One electron on the bare nuclei of CH₃BCl₂O₂ (SMILES OB(O)C(Cl)Cl)

The 9 nuclei of CH₃BCl₂O₂ are fixed by this idealized Z-matrix, in bohr and degrees:
O1
B2 O1 2.75
O3 B2 2.75 O1 120
C4 B2 3 O1 120 O3 180
Cl5 C4 3.35 B2 110 O1 −120
Cl6 C4 3.35 B2 110 O1 120
H7 O1 1.85 B2 105 O3 90
H8 O3 1.85 B2 105 O1 −90
H9 C4 2.1 B2 110 O1 0
One nonrelativistic electron in ℝ³ has H = −½Δ − Σ Zᵢ/rᵢ in atomic units. We enclose the deepest levels of this ion, CH₃BCl₂O₂⁶³⁺.

Bounds are rounded outwards (lower ones down, upper ones up). Percentages come from the printed numbers.

Near a nucleus Z, the other 8 attract by Φ + U₁ + U₂ + …, where the multipole Uₗ has the angular mean square (Mₗrˡ)²/(2l+1), so M₁ is the field. Its 1s level should be near e = −Z²/2 − Φ. Distances are shown rounded, but all sums use them unrounded.
Cl5: Φ = 8/7.32 + 5/5.21 + 8/6.21 + 6/3.35 + 17/5.45 + 1/8.52 + 1/7.42 + 1/4.49 ≈ 8.725, so e ≈ −153.225. The fields, 0.57 from Cl6, 0.53 from C4, 0.21 from O3, 0.18 from B2 and 4 more, combine to M₁ = 1.51; M₂ = 0.264 and M₃ = 0.053.
Cl6: Φ = 8/7.32 + 5/5.21 + 8/6.21 + 6/3.35 + 17/5.45 + 1/7.29 + 1/5.96 + 1/4.49 ≈ 8.778, so e ≈ −153.278. The fields, 0.57 from Cl5, 0.53 from C4, 0.21 from O3, 0.18 from B2 and 4 more, combine to M₁ = 1.51; M₂ = 0.261 and M₃ = 0.053.

Cutting space into disjoint balls and their exterior, with Neumann conditions, lowers every level. For a nucleus alone in a ball of radius d, the slopes of hydrogen's regular s and p solutions at Zd give floors, in units of Z²: Cl (d = 0.9) has its first two levels above −0.501×289 and −0.126×289; O (d = 0.7) has no level under −0.503×64; C (d = 0.7) has no level under −0.522×36; B (d = 0.8) has no level under −0.53×25; H (d = 0.5) has no level under −3.056. In Cl6's ball the others attract by at most Σ Z/(distance − 0.9) ≈ 8/6.42 + 5/4.31 + 8/5.31 + 6/2.45 + 17/4.55 + 1/6.39 + 1/5.06 + 1/3.59, which rounds up to 10.8. The exterior's potential is harmonic, so it is lowest on some ball's surface. For each ball, here are that attraction, the floors under its first two levels, and the floor under the potential on its surface.
ball | others | first | second | surface
O1 | 12.3 | −44.5 | – | −23.8
B2 | 19.7 | −33.0 | – | −26.0
O3 | 13.3 | −45.5 | – | −24.8
C4 | 19.9 | −38.7 | – | −28.5
Cl5 | 10.7 | −155.5 | −47.2 | −29.6
Cl6 | 10.8 | −155.6 | −47.3 | −29.7
H9 (the worst H) | 17.0 | −20.1 | – | −19.0
So at most 2 levels lie under ρ = −47.3, set by Cl6's second level, and the ground energy is at least −155.6, against −2048 for the united atom. The balls tried give no ρ a full hartree above the 1s levels of B, C and O, so those aren't enclosed.

With that count, Temple's lower bound lies about σ²/(−47.3 − e) under the energy of a trial function with variance σ². A plain 1s has σ² ≈ M₁²/Z² + 9M₂²/2Z⁴ + 45M₃²/Z⁶. The factor 1 + Σ Uₗ(1/(lZ²) + r/((l+1)Z)), over l ≤ L, cancels those multipoles and gains about 9M₁²/4Z⁴ + 15M₂²/2Z⁶ + 525M₃²/8Z⁸.
Cl5: σ² ≈ 1.51²/289 + 0.264²/18560 + 0.053²/536390 ≈ 0.0079, and with every remainder bounded it is at most 0.0079, costing 0.0079/106 = 7.5×10⁻⁵. Polarizing gains 6.1×10⁻⁵ + 2.2×10⁻⁸ + 2.6×10⁻¹¹, and leaves σ² ≤ 4.2×10⁻⁶, 3.4×10⁻⁸, 2.7×10⁻⁸ for L = 1, 2, 3.
Cl6: σ² ≈ 1.51²/289 + 0.261²/18560 + 0.053²/536390 ≈ 0.0079, and with every remainder bounded it is at most 0.0079, costing 0.0079/106 = 7.5×10⁻⁵. Polarizing gains 6.1×10⁻⁵ + 2.1×10⁻⁸ + 2.6×10⁻¹¹, and leaves σ² ≤ 4.2×10⁻⁶, 3.3×10⁻⁸, 2.7×10⁻⁸ for L = 1, 2, 3.

Lehmann's method treats the 2 functions together: if (H−λ)(H−ρ) is negative on the span of m of them, m levels lie between λ and ρ. Terms between sites are bounded by Cauchy–Schwarz. This and Ritz's upper bounds take 0.2 s of interval arithmetic. The table has each level's enclosure without polarization, its widths before rounding as L grows, and the best enclosure.
level | near | L=0 | widths at L=1, 2, 3 | best | width/Φ
1 | Cl6 | [−153.278281, −153.278205] | 4×10⁻⁸, 3×10⁻¹⁰, 2×10⁻¹⁰ | [−153.278266963, −153.278266962] | 1×10⁻⁸%
2 | Cl5 | [−153.225536, −153.225461] | 4×10⁻⁸, 3×10⁻¹⁰, 2×10⁻¹⁰ | [−153.225522528, −153.225522526] | 2×10⁻⁸%

The Cl levels spread over at least 0.0527, from Cl6 up to Cl5. To more digits Cl5's e is in [−153.2254612, −153.2254611], so level 2 lies between 6.13×10⁻⁵ and 6.15×10⁻⁵ below it. The balls' −155.6 was 1.5% too low.